Is there a gap in a chain of 3 species with biased exchange?

Each site of an infinite chain has the states |0⟩, |1⟩, |2⟩, and H = Σhᵢ, where hᵢ acts on 2 consecutive sites as P₁ + P₂ + P₃ + (1/4)P₄, with orthogonal projectors on
P₁: |01⟩ − 2|10⟩
P₂: |02⟩ − 3|20⟩
P₃: |12⟩ − 2|21⟩
P₄: the span of |11⟩, |22⟩
Bound Δ, the infimum of the positive spectrum over all finite defects and domain walls between zero-energy states.

All bounds are rounded outwards (lower ones down, upper ones up). The percentage width comes from the printed bounds, as does the percentage after “at least”, which is rounded down.

The moves conserve the counts N(1) and N(2). Up to period 3, the repeating pattern on which no term acts is 0.

Upper bounds. H maps a finite defect in such patterns only to other shapes and positions of it, and any positive level among these is at least Δ (z is the Bloch phase per step, tried at ±1). A search of hundreds of defects for low levels gave these examples:
- …000 2 000… only hops, in steps of 1. On it 10H = 10 − 3z − 3z⁻¹. At z = 1 this is 2/5.
- …000 1 000… only hops, in steps of 1. On it 5H = 5 − 2z − 2z⁻¹. At z = 1 this is 1/5.

On 3 sites, h₁+h₂ splits the strings on which it acts into connected classes:
001 010 100: [[1,−2,0], [−2,5,−2], [0,−2,4]]/5, eigenvalues 0, 3/5, 7/5
002 020 200: [[1,−3,0], [−3,10,−3], [0,−3,9]]/10, eigenvalues 0, 7/10, 13/10
011 101 110 (and 2 more with this spectrum): [[9,−8,0], [−8,20,−8], [0,−8,21]]/20, characteristic polynomial 400x³ − 1000x² + 661x − 93, eigenvalues 0.192, 0.804, 1.50
012 021 102 120 201 210: [[4,−4,−4,0,0,0], [−4,9,0,0,−3,0], [−4,0,9,−3,0,0], [0,0,−3,11,0,−4], [0,−3,0,0,11,−4], [0,0,0,−4,−4,16]]/10, characteristic polynomial x(x − 2)(10x² − 20x + 9)², eigenvalues 0, (10 − √10)/10 (×2), (10 + √10)/10 (×2), 2
022 202 220: [[7,−6,0], [−6,20,−6], [0,−6,23]]/20, characteristic polynomial 400x³ − 1000x² + 689x − 107, eigenvalues 0.219, 0.863, 1.42
111 (and 1 more with this spectrum): 1/2

A short certificate, checked exactly, is M = {h₁,h₂} + ΣᵢΣ_P aᵢ(P) g(P) Pᵢ ≥ 0, where h = Σg(P) P:
projector | g | a₁, a₂ | g − Σa
P₁, P₂ | 1 | 0.6, 0.35 | 0.05
P₃ | 1 | 0.5, 0.45 | 0.05
P₄ | 1/4 | 0.1, 0.1 | 0.05
The anticommutators have total weight 1 at distance 1, as in H², and farther terms commute and have products ≥ 0. So the translates of M add up to at most H² − 0.05H, and Δ ≥ 0.05.

Lower bounds. Let εₘ be the least nonzero level of m consecutive terms with open ends. Terms more than 1 apart commute, so their products are ≥ 0, and ‖h‖ ≤ 1. Squaring the block and adding its translates, as Knabe did, then gives Δ ≥ (mεₘ − 1)/(m − 1), which no length below makes positive. Gosset and Mozgunov's weights j(m + 1 − j) on the terms give (28/27)(ε₆ − 3/28) at m = 6. More flexibly, a semidefinite program makes Σᵢⱼhᵢhⱼ/(m − |i − j|) − γΣhᵢ/m + Y⊗1 − 1⊗Y ≥ 0 on the block, where Y acts on the excited states of m − 1 terms, within each class of strings that they connect. Over all translates Y cancels and only distant products are missing, so H² ≥ γH and Δ ≥ γ.
m | largest matrix | εₘ ≥ | in the class of | Gosset–Mozgunov | unknowns in Y | γ | seconds
2 | 6 | 0.1923 | 011 | none | 5 | 0.108 | 0.03
3 | 12 | 0.1536 | 0112 | none | 47 | 0.199999 | 0.05
4 | 30 | 0.1411 | 00112 | none | – | not run | 0.01
5 | 90 | 0.1364 | 000112 | none | – | not run | 0.04
6 | 210 | 0.1345 | 0000112 | 0.0283 | – | not run | 0.1

What mattered at m = 3. Each version of that inequality is limited by a worst block state (uncertified), whose products at distance 0, 1, … add up to about the best γ, in units of its energy. With Y = 0 it has 11, 32, 57% of its energy on successive terms, whereas Y forces equal shares.
version | % of its energy in the leading parts of h | products by distance | γ
Y = 0 | P₄: 70, P₁: 30 | 0.4767, −0.4148, 0.0002 | 0.0620
no products beyond distance 1 | P₁: 100 | 1.000, −0.800 | 0.199999
full | P₁: 100 | 1.000, −0.800, ≈0 | 0.199999

So 0.199999 ≤ Δ ≤ 1/5, a width of under 0.001% of the upper bound. The level ε₆ ≤ 0.1346, with <1, 1, 5, 15, 70, 9% of its energy on successive terms, lies at least 32% below Δ: the ends put it inside the bulk gap.